¹¹⁴La in the d5/2–g7/2 shell model with a Gaussian force

¹¹⁴La is modelled as seven protons and seven neutrons outside an inert ¹⁰⁰Sn core, in the finite basis of the orbits 1d5/2 and 0g7/2 at ε = 0 and 0.2 MeV. They interact only through the force v exp(−r₁₂²/(0.6 b)²), for oscillator orbitals of length b, with v = −60, −60, 0 and 0 MeV in triplet-even, singlet-even, triplet-odd and singlet-odd states. Bound the ground-state energy E, the lowest of 815,456 levels.

After allowing for any numerical error, bounds are rounded outwards (lower ones down, upper ones up). Gaps come from the printed numbers, and each set of other percentages is rounded to sum to 100%, counting any unlisted rest.

Diagonal elements of the interaction V, in MeV:
d5/2–d5/2, J = 0…5: −1.13, −0.63, −0.32, −0.43, −0.16, −0.80
d5/2–g7/2, J = 1…6: −1.23, −0.52, −0.36, −0.34, −0.18, −0.49 (T = 0) and 0, −0.05, −0.01, −0.13, −0.02, −0.42 (T = 1)
g7/2–g7/2, J = 0…7: −1.23, −0.73, −0.37, −0.39, −0.18, −0.41, −0.10, −0.89
Between J = 0 pairs in d5/2, g7/2, V ≈ [−1.13, −0.54; −0.54, −1.23].

Average over all determinants of protons (d5/2)⁶ (g7/2)¹, neutrons (d5/2)⁶ (g7/2)¹. Pair counts times means of the unrounded V, isospin 0 then 1, are 21·(−0.6549) + 45·(−0.2786) for d5/2–d5/2, 6·(−0.4220) + 18·(−0.1498) for d5/2–g7/2 and (9/16)·(−0.6307) + (7/16)·(−0.2158) for g7/2–g7/2. With Σε = 0.4, this centroid gives E ≤ −31.56.

H is the sum over 91 pairs of V + (ε₁ + ε₂)/13, whose lowest eigenvalues, with their (J, T), are at least −1.708 (0, 1), −1.455 (1, 0), −0.860 (7, 0) and −0.811 (5, 0). So E ≥ 91·(−1.708) ≥ −155.43. By Yang's bound one pair state holds at most 14·16/(2·28) = 4 pairs, so filling the multiplets gives E ≥ 12·(−1.708) + 12·(−1.455) + 60·(−0.860) + 7·(−0.811) ≥ −95.24.

Minimizing ⟨H⟩ over two-body density matrices that obey necessary conditions gives a lower bound. Coupled to good angular momentum, the matrix has 43 entries. D, Q and G require ⟨O†O⟩ ≥ 0 for O = aa, a†a† and a†a, and T1 and T2 require ⟨O†O + OO†⟩ ≥ 0 for a†a†a† and a†a†a, in blocks labelled by the rank and isospin of O. Where a row's optimum clearly violates a block not yet imposed, one is named.
conditions | blocks, largest size | E ≥ | gap | violated eigenvalue | time
D | 14, 3 | −155.42 | 7174% | G(1, 0): −6.5 | 10 ms
DQ | 28, 3 | −155.27 | 7165% | G(1, 0): −6.0 | 30 ms
DG | 30, 4 | −38.04 | 349% | T2(5/2, 1/2): −0.38 | 40 ms
DQG | 44, 4 | −38.04 | 349% | T2(5/2, 1/2): −0.38 | 40 ms
+T1 | 63, 17 | −36.56 | 263% | T2(1/2, 1/2): −0.17 | 90 ms
+T2 | 84, 49 | −34.70 | 155% | – | 0.6 s
From above, Hartree–Fock (0.2 s) gives −32.03. So −34.70 ≤ E ≤ −32.03 MeV, with the lower bound from the +T2 row, whose own certificate isn't printed. Gaps to that upper bound are shares of 1.72 MeV, the depth of V's lowest eigenvalue, and include that state's own error.

In the trial state, the DQG certificate's squares make up its gap of 6.01 MeV (G 98%, D 1%, Q 1%). Of its 16 G blocks, these matter most. Listed, from unrounded values, are the lowest eigenvalue at the DQ optimum, the MeV lost if the block is dropped, its squares' value in the trial state, and the main transitions in its leading square.
block | eigenvalue | loss | value | transitions
(0, 1) | 2.67 | 14 | 0.002 | 66% g7/2→g7/2, 34% d5/2→d5/2
(1, 0) | −6.00 | 4.9 | 1.14 | 73% g7/2→g7/2, 17% g7/2→d5/2, 6% d5/2→g7/2
(1, 1) | −1.67 | 4.5 | 1.54 | 39% g7/2→g7/2, 32% g7/2→d5/2, 16% d5/2→d5/2
(3, 0) | −6.00 | 4.3 | 0.75 | 63% g7/2→g7/2, 29% d5/2→d5/2
(5, 0) | −6.00 | 3.3 | 1.49 | 34% g7/2→g7/2, 30% d5/2→g7/2, 29% g7/2→d5/2
(2, 1) | −1.67 | 0.48 | 0.41 | 93% g7/2→g7/2, 6% d5/2→d5/2
(2, 0) | −6.00 | 0.28 | 0.23 | 46% d5/2→d5/2, 39% g7/2→g7/2, 12% g7/2→d5/2
(5, 1) | −1.67 | 0.020 | 0.03 | 94% d5/2→d5/2, 6% g7/2→g7/2

The orbits' occupations (uncertified), and the number of pairs in the fullest J = 0 isotriplet, with I the total spin:
optimum | d5/2 | g7/2 | pairs | ⟨I²⟩
DQ | 6.00 | 8.00 | 91.00 | −2142.0
DQG | 6.00 | 8.00 | 4.06 | 0.0
+T1 | 7.06 | 6.94 | 4.72 | 0.0
+T2 | 9.23 | 4.77 | 3.77 | 3.9
Hartree–Fock | 11.99 | 2.01 | 2.99 | 56.0

With ⟨H⟩ ≤ −32.03 added, the last rung proves that the lowest state has, on average, 1.38 to 12.00 nucleons in d5/2 and 1.99 to 12.62 in g7/2.